Six quantum particles joined as a network of 7 bonds: bounds from springs

Six distinguishable particles of mass 1 move in the three-dimensional continuum at zero total momentum. They are bonded along 15, 24, 25, 34, 35, 45, 56, and H = Σpᵢ²/2mᵢ + Σ_bonds v(r), with ħ = 1. Bound the ground-state energy E for v = −1/√r and v = r.

Bounds are rounded outwards (lower ones down, upper ones up), and the constants in their formulas in the safe direction. Percentages come from the printed numbers.

If the kinetic energy is at least Σap², with each p conjugate to its bond, then E is at least the sum of the lowest levels e(a) of ap² + v. The naive split divides each particle's 1/2m equally among its bonds. Any springs kr²/2 on the bonds give a split that wastes nothing: if their ground state has ⟨r²⟩ = (3/2)D on a bond, then a = kD²/2 and p = Σₗ⟨rₗ·r⟩pₗ/⟨r²⟩ (optimized Hall–Post). In the tables D, a and e are rounded down in turn, and sums count each bond of a row. For k = 1 the normal modes' z = ω² solve (z − 1)²(z − 2)(z − 4)(z − 6) = 0, and are 1, 1, 2, 4, 6, so Σω = ΣD ≈ 7.864.
bonds | naive a | D | a
15, 56 | 1/2 + 1/10 = 3/5 | 1.28989 | 0.83190
24, 34 | 1/4 + 1/6 = 5/12 | 1.10355 | 0.60891
25, 35 | 1/4 + 1/10 = 7/20 | 1.06011 | 0.56191
45 | 1/6 + 1/10 = 4/15 | 0.95656 | 0.45750

For v = −1/√r, scaling gives e(a) ≥ −0.438042/a^(1/3). The best springs obey k ∝ 1/D^(5/4), solved by iteration (0.06 s) and rounded.
bond | naive e | e at k = 1 | tuned k | D | a | e
15 (×2) | −0.5194 | −0.4658 | 0.48 | 1.8276 | 0.8016 | −0.4716
24 (×2) | −0.5865 | −0.5169 | 0.81 | 1.2060 | 0.5890 | −0.5226
25 (×2) | −0.6216 | −0.5309 | 0.84 | 1.1646 | 0.5696 | −0.5285
45 | −0.6806 | −0.5685 | 1 | 1.0164 | 0.5165 | −0.5460
Summing over bonds gives E ≥ −4.1356 (naive), −3.5957 (k = 1) and −3.5914 (tuned k). Parabolas α + 0.0387 kr²/2 that touch v lie above it, so envelope theory gives Σα + (3/2)Σω ≤ −4.9273 + 10.0221 × √0.0387, and E ≤ −2.9557. A Gaussian with variances sD has ⟨H⟩ ≤ 2.5056/s − 5.6330/s^(1/4), so E ≤ −3.4865 at s = 2.16. Write it as exp(−ρ²/4s). Any function of this hyperradius ρ sees at most −0.66816∇² − 10.849/√ρ in 15 dimensions, the operator that reproduces those terms, so E ≤ −3.5091. A sum of 50 Gaussians reaches −3.5559 (13 s).
Thus −3.5914 ≤ E ≤ −3.5559. Relative to the best upper bound, the three splits fall short by 16%, 1.1% and 1.0%, and the envelope misses by 17%. Tuning the springs closes 11% of the gap left at k = 1.

For v = r, scaling gives e(a) ≥ 2.3381 a^(1/3). The best springs obey k ∝ 1/√D, solved by iteration (0.05 s) and rounded.
bond | naive e | e at k = 1 | tuned k | D | a | e
15 (×2) | 1.972 | 2.19897 | 0.83 | 1.40965 | 0.82465 | 2.19256
24 (×2) | 1.746 | 1.98174 | 0.93 | 1.13690 | 0.60103 | 1.97315
25 (×2) | 1.647 | 1.92938 | 0.95 | 1.09084 | 0.56521 | 1.93315
45 | 1.504 | 1.80160 | 1 | 0.97527 | 0.47557 | 1.82502
Summing over bonds gives E ≥ 12.234 (naive), 14.02178 (k = 1) and 14.02274 (tuned k). Parabolas α + 0.774 kr²/2 that touch v lie above it, so envelope theory gives Σα + (3/2)Σω ≤ 4.952 + 11.254 × √0.774, and E ≤ 14.853. A Gaussian with variances sD has ⟨H⟩ ≤ 2.8135/s + 12.102 √s, so E ≤ 14.064 at s = 0.6. Functions of its hyperradius see at most −0.75027∇² + 3.1772 ρ in 15 dimensions, so E ≤ 14.053. A sum of 50 Gaussians reaches 14.035 (2.9 s).
Thus 14.02274 ≤ E ≤ 14.035. Relative to the best upper bound, the three splits fall short by 13%, 0.094% and 0.087%, and the envelope misses by 5.8%. Tuning the springs closes 7% of the gap left at k = 1.